A moment hierarchy for Fe₁₁ as a nonagonal bipyramid

All 11 sites are Fe³⁺ (s = 5/2). H = Σ J Sᵢ·Sⱼ over 27 bonds (model values, cm⁻¹):
J = 60 on 1–2, 1–9, 2–3, 3–4, 4–5, 5–6, 6–7, 7–8, 8–9
J = 30 on 1–10, 1–11, 2–10, 2–11, 3–10, 3–11, 4–10, 4–11, 5–10, 5–11, 6–10, 6–11, 7–10, 7–11, 8–10, 8–11, 9–10, 9–11
It has 3.6×10⁸ states and 36 site symmetries. Enclose its ground-state energy E₀.

Bounds are rounded outwards (lower ones down, upper ones up). Gaps and percentages come from the printed bounds.

Luttinger–Tisza. As a matrix, J + diag(μ) ⪰ 0 for μ = 112.8 on {1…9} and 69.6 on {10,11}. Then H + ½Σ μSᵢ² is a sum of squares, and E₀ ≥ −½Σ μ s(s+1) = −½(9×112.8×8.75 + 2×69.6×8.75) ≥ −5050.5. With s² instead, unentangled states have ⟨H⟩ ≥ −3607.5.

Or split H into solvable pieces and their symmetry images, and add up the minima. S(A) sums the spins on the sites A:
  15 S₁·S(2,9) ≥ −15×(5/2)×(5 + 1) = −225 [9 images]
  7.5 S(1,2,10)² ≥ 7.5×(1/2)×(3/2) = 5.625 [18 images]
Pairs in several pieces get their full J: 4×15 = 60 on 1–2; 2×15 = 30 on 1–10 (and pairs equivalent by symmetry). Subtract the squares' s(s+1) terms, 405×8.75 = 3543.75. So E₀ ≥ −9×225 + 18×5.625 − 3543.75 = −5467.5.

From above, couple spins of sizes a and b to c (a ⊗ b → c), step by step. In a coupled state Sᵢ acts as gᵢS(A) (projection theorem), with g = 1 at first. Joining A to B adds the energy K times the product S(A)·S(B), where K = Σ J gᵢgⱼ over the bonds between them:
  Align S(1,3) to 5: g = 1/2.
  Align S(4,6,8) to 15/2: g = 1/3.
  Align S(5,7,9) to 15/2: g = 1/3.
  Align S(10,11) to 5: g = 1/2.
  S(1,3) with S₂, 5 ⊗ 5/2 → 5/2: product (8.75 − 30 − 8.75)/2 = −15, K = 2×60×(1/2) = 60, energy −900; g scales by (30 − 15)/8.75 = 12/7 and −5/7.
  S(4,6,8) with S(5,7,9), 15/2 ⊗ 15/2 → 3: product (12 − 63.75 − 63.75)/2 = −57.75, K = 5×60×(1/3)×(1/3) = 100/3, energy −1925; g scales by 1/2 and 1/2.
  S(1,2,3) with S(4…9), 5/2 ⊗ 3 → 11/2: product (35.75 − 8.75 − 12)/2 = 7.5, K = 2×60×(1/6)×(6/7) = 120/7, energy 900/7; g scales by (8.75 + 7.5)/35.75 = 5/11 and 6/11.
  S(1…9) with S(10,11), 11/2 ⊗ 5 → 1/2: product (0.75 − 35.75 − 30)/2 = −32.5, K = 4×30×(30/77)×(1/2) + 2×30×(−25/77)×(1/2) + 12×30×(1/11)×(1/2) = 30, energy −975.
So E₀ ≤ −900 − 1925 + 900/7 − 975 = −25700/7, with S = 1/2.

Matrix-product states of spin 1/2 keeping 10, 30, 100 and 300 multiplets (11 s) certify E₀ ≤ −4019.3, −4157.0, −4186.1 and −4187.1. From below, minimize ⟨H⟩ over moments that obey ⟨O†O⟩ ≥ 0 for O in a growing span of operators, and two commutator conditions that any ground state meets. Quadratics are Sᵢ·Sⱼ, Sᵢ×Sⱼ and the symmetric traceless tensors SᵢᵃSⱼᵇ (also with i = j). Gaps are relative to the best trial energy, −4187.1:
  the identity and the 11 spins, which is Luttinger–Tisza with the best μ (6 moments, <0.1 s): E₀ ≥ −5049.1, gap 21%
  + quadratics on the 27 bonds (54 moments, 0.1 s): E₀ ≥ −4348.3, gap 3.8%
  + quadratics on all 55 pairs (92 moments, 0.2 s): E₀ ≥ −4294.4, gap 2.6%
  + ⟨[H, Sᵢ·Sⱼ×Sₖ]⟩ = 0 (92 moments, 0.1 s): E₀ ≥ −4294.0, gap 2.6%
  + ⟨[O†, [H, O]]⟩ ≥ 0 (92 moments, 0.5 s): E₀ ≥ −4276.5, gap 2.1%
  + Sᵢ(Sⱼ·Sₖ) and Sᵢ·Sⱼ×Sₖ on connected sites (663 moments, 3 s): E₀ ≥ −4218.7, gap 0.75%
So −383.52 ≤ E₀/11 ≤ −380.64. Entanglement gains at least −3607.5 + 4187.1 = 579.6 cm⁻¹, and the enclosure's width, 31.6, is 5.5% of that.

The quadratics gain 754.7 in reaching −4294.4. That bound falls to −4369.6 (10% of the gain lost) without Sᵢ·Sⱼ, falls to −4919.4 (83% of the gain lost) without Sᵢ×Sⱼ and falls to −4295.4 (under 1% of the gain lost) without the tensors.

Uncertified mean ⟨Sᵢ·Sⱼ⟩ in the last relaxation (trial state in brackets):
  distance 1: −6.14 (−5.95) on 9 pairs like 1–2, −1.67 (−1.81) on 18 pairs like 1–10
  distance 2: 4.60 (4.58) on 9 pairs like 1–3, −2.35 (−2.25) on 9 pairs like 1–4, 1.19 (1.23) on 9 pairs like 1–5, 6.25 (6.25) on 10–11
The pieces' gap of 31% arises as the trial state's unrounded correlations give 15 S₁·S(2,9) ≈ −178 against −225 and 7.5 S(1,2,10)² ≈ 53 against 5.625.

With ⟨H⟩ at most the trial energy, quadratics and commutators certify that in any ground state ⟨Sᵢ·Sⱼ⟩, averaged over the 18 pairs like 1–10, is in [−2.38, −1.09], out of [−8.75, 6.25]. Likewise S(S+1) ≤ 9.3, so the total spin is at most 5/2.